A one-particle bond with moving nuclei: (t, μ⁺, e⁻)

With rounded mass ratios and Coulomb forces alone, (t, μ⁺, e⁻) has masses 5500, 210 and 1 and charges 1, 1 and −1. In the 3D continuum (ħ = 1),
H = p₁²/11000 + p₂²/420 + p₃²/2 + 1/r₁₂ − 1/r₁₃ − 1/r₂₃.
E is the bottom of the spectrum at zero total momentum.

Final and intermediate bounds are rounded outwards (lower ones down, upper ones up) unless uncertified, with their coefficients and those of P rounded in the safe direction. The gap comes from the printed bounds.

1. Trial states. Any state's mean energy bounds E from above. With R = r₁₂, take ψ² = Rⁿ exp(−r₁₃ − r₂₃ − (b − 1)R). Integrating out particle 3 leaves R the weight (3 + 3R + R²)Rⁿ⁺²e^(−bR), and a factor 1/r₁₃ replaces the bracket by 3 + 3R. Below, the integrals are in units of n!/bⁿ⁺¹. By parts, ψ = e^(−F) has ⟨pᵢ²⟩ = ⟨∇ᵢ²F⟩/2. With ⟨1/r₂₃⟩ = ⟨1/r₁₃⟩, that gives ⟨p₃²⟩ = ⟨1/r₁₃⟩ and ⟨p₁²⟩ = ⟨p₂²⟩ = ⟨2/r₁₃ + 2(b − 1)/R − n/R²⟩/4. The kinetic energy is T = (231571/462000)⟨1/r₁₃⟩ + (2(b − 1)⟨1/R⟩ − n⟨1/R²⟩)/(924000/571), and the net attraction is V = 2⟨1/r₁₃⟩ − ⟨1/R⟩. The best dilation gives −V²/(4T). A scan up to n = 24 suggests the last of these:
n = 0, b = 1.1: the norm is 6/1.1² + 18/1.1³ + 24/1.1⁴ ≈ 34.87467, and ⟨1/r₁₃⟩ ≈ (6/1.1² + 18/1.1³)/34.87467 ≈ 0.529965 and ⟨1/R⟩ ≈ (3/1.1 + 6/1.1² + 6/1.1³)/34.87467 ≈ 0.349647.
So T ≤ 0.26569, V ≥ 0.71028 and E ≤ −0.71028²/(4·0.26569) ≤ −0.4747.
n = 8, b = 4.3: the norm is 270/4.3² + 2970/4.3³ + 11880/4.3⁴ ≈ 86.70671, and ⟨1/r₁₃⟩ ≈ (270/4.3² + 2970/4.3³)/86.70671 ≈ 0.599235, ⟨1/R⟩ ≈ (27/4.3 + 270/4.3² + 990/4.3³)/86.70671 ≈ 0.384437 and ⟨1/R²⟩ ≈ (3 + 27/4.3 + 90/4.3²)/86.70671 ≈ 0.163154.
So T ≤ 0.30112, V ≥ 0.81403 and E ≤ −0.81403²/(4·0.30112) ≤ −0.5501.
n = 24, b = 10.6: the norm is 1950/10.6² + 52650/10.6³ + 491400/10.6⁴ ≈ 100.484, and ⟨1/r₁₃⟩ ≈ (1950/10.6² + 52650/10.6³)/100.484 ≈ 0.61264, ⟨1/R⟩ ≈ (75/10.6 + 1950/10.6² + 17550/10.6³)/100.484 ≈ 0.38977 and ⟨1/R²⟩ ≈ (3 + 75/10.6 + 650/10.6²)/100.484 ≈ 0.15784.
So T ≤ 0.30937, V ≥ 0.83551 and E ≤ −0.83551²/(4·0.30937) ≤ −0.5641.

2. Fixed nuclei, from below. Dropping p₁² and p₂² can only lower E (Brattsev and Epstein). With r₁ and r₂ for r₁₃ and r₂₃, E is at least the least value of ε + 1/R, where ε is the lowest level of h = −∇²/2 − 1/r₁ − 1/r₂ with centres R apart. Put ξ = (r₁ + r₂)/R, η = (r₂ − r₁)/R, x = η² and ψ = (ξ + c)^σ·e^(−pξ)P(x), with σ = 2R/(2p) − 1. Then hψ/ψ + 2p²/R² = (GP/P − f)/(2r₁r₂), where y = 1/(ξ + c),
f = σ[2pc + σ + 1 − 2(p(c² − 1) + cσ)y + (σ − 1)(c² − 1)y²] and GP = (1 − x)(p²P − 2P′ − 4xP″) + 4xP′.
By Barta's inequality, P > 0 and GP ≥ P·max f prove that h is at least −2p²/R². P comes from the power series, and a polynomial is nonnegative on [0, 1] if its coefficients' running sums are.
R = 1.4, p = 1.14: σ = 2.8/2.28 − 1 ≈ 0.22807, and c = 0.9 gives f ≤ 0.749 + 0.006y + 0.034y² ≤ 0.762 for 0 < y ≤ 1/1.9. P = 1 + 0.26x has GP − 0.762P = 0.0176 + 0.400176x − 0.337896x² ≥ 0. So R²ε ≥ −2.5992.
R = 3.4, p = 2.25: σ = 6.8/4.5 − 1 ≈ 0.51111, and c = 0.9 gives f ≤ 2.843 − 0.033y + 0.048y² ≤ 2.843 for 0 < y ≤ 1/1.9. P = 1 + 1.1x + 0.33x² has GP − 2.843P = 0.0195 + 0.01895x + 1.763685x² − 1.670625x³ ≥ 0. So R²ε ≥ −10.125.
R = 8.2, p = 4.62: σ = 16.4/9.24 − 1 ≈ 0.77489, and c = 0.9 gives f ≤ 7.820 + 0.280y + 0.034y² ≤ 7.977 for 0 < y ≤ 1/1.9. P = 1 + 6.6x + 8.8x² + 5.1x³ + 1.7x⁴ has GP − 7.977P = 0.1674 + 0.88044x − 0.23992x² − 0.65698x³ + 36.26814x⁴ − 36.28548x⁵ ≥ 0. So R²ε ≥ −42.6888.

3. Between those distances. R²ε is concave, since in units of R the operator R²h is linear in R. So it lies above its chords, and for U = ε + 1/R:
R ≤ 0.73: the united atom gives R²ε ≥ −2R², and U ≥ −0.631.
0.73 to 1.4: R²ε ≥ 0.605 − 2.289R, so U ≥ 0.605/R² − 1.289/R ≥ −0.687, with the minimum at R ≈ 0.939.
1.4 to 3.4: R²ε ≥ 2.669 − 3.763R, so U ≥ 2.669/R² − 2.763/R ≥ −0.716, with the minimum at R ≈ 1.93.
3.4 to 8.2: R²ε ≥ 12.944 − 6.785R, so U ≥ 12.944/R² − 5.785/R ≥ −0.647, with the minimum at R ≈ 4.48.
R ≥ 8.2: ε rises with R (Lieb and Simon), so U ≥ −42.6888/8.2² ≥ −0.635.
So E ≥ −0.716.

Result: −0.716 ≤ E ≤ −0.5641. The gap is 26.9% of the trial state's total binding, 0.5641. The continuum starts with the atom of particles 1 and 3, at −(5500/5501)·1²/2 = −2750/5501. So the system is bound by at least 0.0641, which the state with n = 0 fails to prove. The exact fixed-nucleus curve, which guided each R and p, would give −0.603 as the lower bound (uncertified).